Delsarte–Yudin and Cohn–Woo three-point bounds for 25 particles on the sphere S⁸ with the long-range repulsion −r

N = 25 classical particles lie on the unit sphere in ℝ⁹, and r is the chord between two. The energy E sums −r over all 300 pairs, and E₀ is its minimum.

Bounds are rounded outwards (lower ones down, upper ones up). The percentages that pairs and triples leave or close come from the printed bounds.

With t = x·y = 1 − r²/2, a pair has f(t) = −(2 − 2t)^(1/2). The zonal polynomials of S⁸ are P₁ = t, P₂ = (9t² − 1)/8, P₃ = (11t³ − 3t)/8, P₄ = (143t⁴ − 66t² + 3)/80, … By the addition theorem, each structure factor S_k = 1 + (2/25) Σ_pairs P_k(t) is a sum of squares. For h = Σ c_k P_k,
E = 312.5 c₀ − 12.5 h(1) + Σ_pairs (f − h) + 12.5 Σ_(k≥1) c_k S_k,
so E₀ ≥ 312.5 c₀ − 12.5 h(1) if h ≤ f and c₁, c₂, … ≥ 0.

Where should h touch f? The uniform moments are ⟨t^j⟩ = 0, 1/9, 0, 1/33, … If S₁ to S_m vanished, a particle's 24 partners would have Σ t^j = 25⟨t^j⟩ − 1 = −1, 16/9, −1, −8/33, … up to j = m. Rule m, the Gauss or Radau quadrature for these sums, puts w partners at each root t of a polynomial. As f's derivatives are nonnegative, its Hermite interpolant there is an h ≤ f. Each has c_k ≥ 0, and proves E₀ ≥ 12.5 Σ w f. The last column is the rule's own 1 + Σ w P_(m+1)(t), which no real configuration can make negative. All entries are calculated from the unrounded t and w.
m | polynomial | t (w) | f(t) | lower bound | S_(m+1)
1 | 24t + 1 | −1/24 (24) | −1.443 | −433.02 | −2.0
2 | (t + 1)(207t − 7) | −1 (1.75), 0.034 (22.25) | −2.000, −1.390 | −430.389 | −1.0
3 | 135t² + 72t − 7 | −0.617 (4.3), 0.084 (19.7) | −1.799, −1.354 | −429.976 | 1.6
At m = 4, the rule has a root outside (−1, 1). Rule 3 has S₅ = 1.5, S₆ = 0.62, S₇ = 0.88, S₈ = 1.1, S₉ = 1.0, and nothing negative up to k = 16, so by duality those degrees add nothing.

For an explicit h of degree 3, round the nodes to −0.6, −0.6, 0.1, 0.1 (doubled where h is tangent). Calculated unrounded and shown to 5 decimals, f's divided differences are
order 0: −1.78885, −1.78885, −1.34164, −1.34164
order 1: 0.55902, 0.63888, 0.74536
order 2: 0.11409, 0.15211
order 3: 0.05433
h = −1.78885 + 0.55902(t + 0.6) + 0.11409(t + 0.6)² + 0.05433(t + 0.6)²(t − 0.1)
= −1.41433 + 0.70896t + 0.17384t² + 0.05433t³
= −1.39501 + 0.72377 P₁ + 0.15453 P₂ + 0.03951 P₃.
Here f − h = (t + 0.6)²(t − 0.1)² f⁽⁴⁾(ξ)/24 ≥ 0, h(1) = −0.4772 and E₀ ≥ −429.98.

Could real particles follow rule 3? Call its shells A, B. The polynomials ℓ_a = Σ ℓ_ak P_k that are 1 on shell a and 0 on the others are 0.1198 − 1.4259 P₁, 0.8802 + 1.4259 P₁. Sums of their products would be uniform averages, so a pair in shell c, at t, would carry 25 Σ ℓ_ak ℓ_bk P_k(t)/n_k − ℓ_a(1)δ_bc − ℓ_b(1)δ_ac triangles with the other sides a and b, where n_k = 1, 9 counts harmonics. The table uses the unrounded t and ℓ.
ab on c | Gram determinant | count
AA on A | −0.614 | −0.516
AB on A | 0.295 | 3.816
BB on A | 0.596 | 15.884
AA on B | 0.295 | 0.833
AB on B | 0.596 | 3.467
BB on B | 0.98 | 15.232
The count is negative for AA on A. About one particle, each of its B partners would see others at azimuthal cosines −0.629 (×3.467), 0.077 (×15.232), so (from the unrounded values) their structure factors on S⁷ would start 0, 0, 0.21, 1.53, 1.48, 0.59.

For three distinct particles x, y, z let u = x·y, v = x·z, p = y·z − uv and q = (1 − u²)(1 − v²). The zonal polynomials of the azimuths about x become Q₀ = 1, Q₁ = p, Q₂ = (8p² − q)/7, Q₃ = (10p³ − 3pq)/7, Q₄ = (40p⁴ − 20p²q + q²)/21, Q₅ = (56p⁵ − 40p³q + 5pq²)/21, … Averaged over triples, M_k[i, j] = 23⟨u^i v^j Q_k⟩ + ⟨u^(i+j) (1 − u²)^k⟩ is positive semidefinite, by the same addition theorem, and the Gram determinant requires q ≥ p². A semidefinite program adds this up to total degree D, and interval arithmetic verifies its bound.
D | moments | nearest shells t (w) with w > 0.06, uncertified | lower bound | seconds
6 | 22 | −1 (0.2), −0.6 (4), −0.01 (5.4), 0.11 (14.5) | −429.9586 | 0.1
8 | 40 | −0.72 (2.8), −0.05 (11.5), 0.15 (8.9), 0.33 (0.8) | −429.9088 | 0.2
10 | 66 | −0.72 (2.8), −0.42 (0.1), −0.01 (16.2), 0.24 (4.9) | −429.9062 | 1.3
12 | 101 | −0.72 (2.9), 0 (16.9), 0.26 (4.2) | −429.9060 | 1.9
14 | 146 | −0.72 (2.9), 0 (16.9), 0.26 (4.2) | no gain | 2.4

The best of 1000 numerical descents has, numerically, 5 kinds of site (16 + 4 + 2 + 2 + 1), with t from −1 to 0.367. Its verified energy gives −429.9060 ≤ E₀ ≤ −429.8744. Random positions average −417.72, so the correlation energy (the amount that the upper bound saves) is 12.15. Pairs alone leave 0.84% of the correlation energy. Triples close 17.1% of that at D = 6, 66.1% at D = 8, 68.7% at D = 10, 68.9% at D = 12 and 68.9% at D = 14, leaving 0.26%.

At D = 8 the gain over pairs (uncertified) falls to 76% without M₀, 21% without M₁ and 52% without M₂. It stays above 95% without any one of q ≥ p², M₃ and M₄. At D = 12, S₁ to S₅ are 0, 0, 0, 1.8, 1.1 in the relaxed optimum (where 0 means under 10⁻⁴) and 6.8×10⁻¹⁰, 0.0027, 0.0011, 2.0, 0.73 in the trial. On the trial, the certificate's slack comes from penalized triangles (55%), pairs off the contacts (19%), M₂ (14%), M₃ (9%) and smaller terms (3%). No pair's slack can exceed the gap, so interval bounds on it show that a ground state has every r ≥ 0.22.